Testing ten moments of two boson modes

The a are boson annihilation operators. Does any state have these means?
  (a) ⟨a₁a₂⟩ = 0.08, ⟨a₁†a₁⟩ = 0.96, ⟨a₂†a₁⟩ = 0.32, ⟨a₂†a₂⟩ = 0.32, ⟨a₁†²a₁²⟩ = 0.16, ⟨a₂†²a₂²⟩ = 0.16, ⟨a₁†a₁a₂²⟩ = 0, ⟨a₁†a₁²a₂⟩ = 0, ⟨a₂†²a₁a₂⟩ = 0.16, ⟨a₁†a₂†a₁a₂⟩ = 0.16
  (b) ⟨a₁a₂⟩ = 0.08, ⟨a₁†a₁⟩ = 1.38, ⟨a₂†a₁⟩ = −0.18, ⟨a₂†a₂⟩ = 0.42, ⟨a₁†²a₁²⟩ = 1.28, ⟨a₂†²a₂²⟩ = 0.32, ⟨a₁†a₁a₂²⟩ = 0, ⟨a₁†a₁²a₂⟩ = 0, ⟨a₂†²a₁a₂⟩ = 0.16, ⟨a₁†a₂†a₁a₂⟩ = 0.08
  (c) ⟨a₁a₂⟩ = 0.45, ⟨a₁†a₁⟩ = 0.2, ⟨a₂†a₁⟩ = −0.05, ⟨a₂†a₂⟩ = 0.3, ⟨a₁†²a₁²⟩ = 0, ⟨a₂†²a₂²⟩ = 0, ⟨a₁†a₁a₂²⟩ = −0.3, ⟨a₁†a₁²a₂⟩ = 0.1, ⟨a₂†²a₁a₂⟩ = 0, ⟨a₁†a₂†a₁a₂⟩ = 0.05
  (d) ⟨a₁a₂⟩ = −0.1, ⟨a₁†a₁⟩ = 0.2, ⟨a₂†a₁⟩ = −1.2, ⟨a₂†a₂⟩ = 0.4, ⟨a₁†²a₁²⟩ = 0, ⟨a₂†²a₂²⟩ = 0.2, ⟨a₁†a₁a₂²⟩ = 0.6, ⟨a₁†a₁²a₂⟩ = 0, ⟨a₂†²a₁a₂⟩ = −0.1, ⟨a₁†a₂†a₁a₂⟩ = 0.1

(a) For A = x₁·a₁†a₁ + x₂·a₁†a₂† + x₃·a₂†² with real x, every state has ⟨A†A⟩ = xᵀMx ≥ 0. Here Mᵢⱼ is the real part of ⟨Oᵢ†Oⱼ⟩, for the operators O in A. The given means are real, so the adjoint of each operator has the same mean:
  M₁₁ = ⟨a₁†a₁⟩ + ⟨a₁†²a₁²⟩; M₁₂ = ⟨a₁a₂⟩ + ⟨a₁†a₁²a₂⟩; M₁₃ = ⟨a₁†a₁a₂²⟩
  M₂₂ = 1 + ⟨a₁†a₁⟩ + ⟨a₂†a₂⟩ + ⟨a₁†a₂†a₁a₂⟩; M₂₃ = 2⟨a₂†a₁⟩ + ⟨a₂†²a₁a₂⟩
  M₃₃ = 2 + 4⟨a₂†a₂⟩ + ⟨a₂†²a₂²⟩
With the given numbers, M = [[1.12, 0.08, 0], [0.08, 2.44, 0.8], [0, 0.8, 3.44]]. No principal 2 × 2 minor is negative. Completing squares,
  25xᵀMx = (1/7)(14x₁ + x₂)² + (2/43)(10x₂ + 43x₃)² + (16918/301)x₂².

No square has a negative coefficient, which proves nothing by itself. But the means are those of (1 + 4a₁† + 2a₁†a₂† + a₁†² + a₂†²)|0⟩, of squared norm 25.

(b) With the given numbers, M = [[2.66, 0.08, 0], [0.08, 2.88, −0.2], [0, −0.2, 4]]. Completing squares,
  50xᵀMx = (1/2)(−x₂ + 20x₃)² + (1/133)(133x₁ + 4x₂)² + (38139/266)x₂².

The means pass, and are those of (−2 + a₁† − a₂† − 2a₁†a₂† + 4a₁†² − 2a₂†²)|0⟩, of squared norm 50.

(c) With the given numbers, M = [[0.2, 0.55, −0.3], [0.55, 1.55, −0.1], [−0.3, −0.1, 3.2]]. Completing squares,
  20xᵀMx = (1/4)(4x₁ + 11x₂ − 6x₃)² + (1/12)(3x₂ + 58x₃)² − (676/3)x₃².

The squared forms are independent, so a negative coefficient makes xᵀMx negative for some x, and no state has these means. For example, A = −3a₁†a₂† + 8a₁†a₁ + a₂†² demands 11 − 48⟨a₁a₂⟩ − 12⟨a₂†a₁⟩ + 73⟨a₁†a₁⟩ + 13⟨a₂†a₂⟩ − 6⟨a₂†²a₁a₂⟩ + 16⟨a₁†a₁a₂²⟩ + 9⟨a₁†a₂†a₁a₂⟩ − 48⟨a₁†a₁²a₂⟩ + 64⟨a₁†²a₁²⟩ + ⟨a₂†²a₂²⟩ ≥ 0, but 11 − 48·0.45 − 12·(−0.05) + 73·0.2 + 13·0.3 + 16·(−0.3) + 9·0.05 − 48·0.1 = −0.65.

(d) With the given numbers, M = [[0.2, −0.1, 0.6], [−0.1, 1.7, −2.5], [0.6, −2.5, 3.8]]. Completing squares,
  10xᵀMx = (1/2)(2x₁ − x₂ + 6x₃)² + (11/6)(3x₂ − 4x₃)² − (28/3)x₃².

No state has these means: A = −a₁†a₂† + a₁†a₁ − a₂†² demands 3 − 2⟨a₁a₂⟩ + 4⟨a₂†a₁⟩ + 2⟨a₁†a₁⟩ + 5⟨a₂†a₂⟩ + 2⟨a₂†²a₁a₂⟩ − 2⟨a₁†a₁a₂²⟩ + ⟨a₁†a₂†a₁a₂⟩ − 2⟨a₁†a₁²a₂⟩ + ⟨a₁†²a₁²⟩ + ⟨a₂†²a₂²⟩ ≥ 0, but 3 − 2·(−0.1) + 4·(−1.2) + 2·0.2 + 5·0.4 + 2·(−0.1) − 2·0.6 + 0.1 + 0.2 = −0.3.